Slowest relaxation of a stirred mixture of 3 species

N particles react by
2A ⇌ A + C, k = 3 forward, 1 back
2A ⇌ B + C, k = 6 forward, 1 back
2A ⇌ 2C, k = 9 forward, 1 back
A + B ⇌ A + C, k = 3 forward, 2 back
at rates k·nn′/N, or k·n(n − 1)/N for like reactants. Bound the master equation's least nonzero decay rate Δ, over all compositions, as N → ∞.

All bounds are rounded outwards (lower ones down, upper ones up). The percentage width comes from the printed bounds.

Write dp/dt = −Hp/N. Detailed balance holds at A:B:C = 1:2:3, so H is similar to a sum of positive terms hᵢⱼ, one for each pair of particles. Two particles: H = [[36,0,−1,−1,−2], [0,3,−2,0,0], [−6,−3,3,0,0], [−12,0,0,1,0], [−18,0,0,0,2]] on AA,AB,AC,BC,CC; and H = 0 on any other pair. So a pair term has norm at most 37.517.

Upper bounds. The fractions obey a′ = −33a² + ac + 2bc + 2c², b′ = 6a² − 3ab + 2ac − bc, c′ = 27a² + 3ab − 3ac − bc − 2c². Near an equilibrium, linear observables are eigenfunctions up to an error of order 1/√N, so each nonzero eigenvalue x of the linearized dynamics is at least Δ. Among the species present, its matrix is minus the Jacobian. For absent species it is instead minus the rate matrix of one such particle in that background, which counts as lost when a reaction leaves two of them. For example, by composition A:B:C,
0:1:0 has [[3,0,0], [0,0,0], [0,0,1]], x(x − 1)(x − 3) = 0, so Δ ≤ 1.
1:2:3 has [[63,−6,−17], [−12,6,0], [−51,0,17]]/6, x(3x² − 43x + 51) = 0, so Δ ≤ (43 − √1237)/6 ≤ 1.305.

Lower bounds. H² sums products of pair terms that coincide (≥ 0), share one particle (T) or are disjoint (R ≥ 0). If T + tR ≥ κH for n particles and some fixed t, averaging over the n-subsets of N particles gives T + tR(n − 3)/(N − 3) ≥ κH(N − 2)/(n − 2). For large N the left side is at most H², so Δ ≥ κ/(n − 2). For n = 3, κ is the least generalized eigenvalue away from the zero mode. On the class of connected states on which H acts:
AAA,AAB,AAC,ABB,ABC,ACC,BBC,BCC,CCC: H = [[108,0,−2,0,−1,−2,0,0,0], [0,42,−4,0,−1,0,−2,−2,0], [−18,−6,42,0,0,−2,0,−2,−6], [0,0,0,6,−2,0,0,0,0], [−36,−6,0,−6,7,−4,0,0,0], [−54,0,−6,0,−3,8,0,0,0], [0,−12,0,0,0,0,2,0,0], [0,−18,−12,0,0,0,0,4,0], [0,0,−18,0,0,0,0,0,6]], T = [[7794,12,−210,6,−72,−148,0,4,12], [72,474,−288,0,−10,12,−14,−8,24], [−1890,−432,576,0,21,2,12,−6,−60], [72,0,0,18,−14,8,0,0,0], [−2592,−60,84,−42,66,12,0,0,0], [−3996,54,6,18,9,114,0,0,0], [0,−84,48,0,0,0,2,0,0], [216,−72,−36,0,0,0,0,10,0], [324,108,−180,0,0,0,0,0,24]], κ = −1.480
That proves nothing.

Lower bounds on Δ as n grows. Knabe's version uses only the n-particle gap ε and the pair term's norm, and the other columns are κ/(n − 2):
n | largest matrix | gap ε of H ≥ | Knabe (ε − 37.517)/(n − 2) | t = 0 | t = 1 | t = 100 | seconds
3 | 9 | 1.433 | none | fails (≈ −1.5) | fails (≈ −1.5) | fails (≈ −1.5) | 0.01
4 | 14 | 2.134 | none | fails (≈ −1.1) | fails (≈ −0.95) | fails (≈ −0.28) | 0.02
5 | 20 | 2.825 | none | fails (≈ −0.82) | fails (≈ −0.65) | 0.237 | 0.02
7 | 35 | 4.406 | none | fails (≈ −0.58) | fails (≈ −0.29) | 0.767 | 0.02
10 | 65 | 7.218 | none | fails (≈ −0.37) | 0.0374 | 0.954 | 0.04
15 | 135 | 12.15 | none | fails (≈ −0.17) | 0.312 | 0.979 | 0.08
25 | 350 | 22 | none | 0.0648 | 0.547 | 0.988 | 1

So 0.988 ≤ Δ ≤ 1, a width of 1.2% of the upper bound. A worst state (uncertified) at n = 25, t = 100 has mean composition ≈0:96:4%, against 0:100:0% for the best equilibrium above.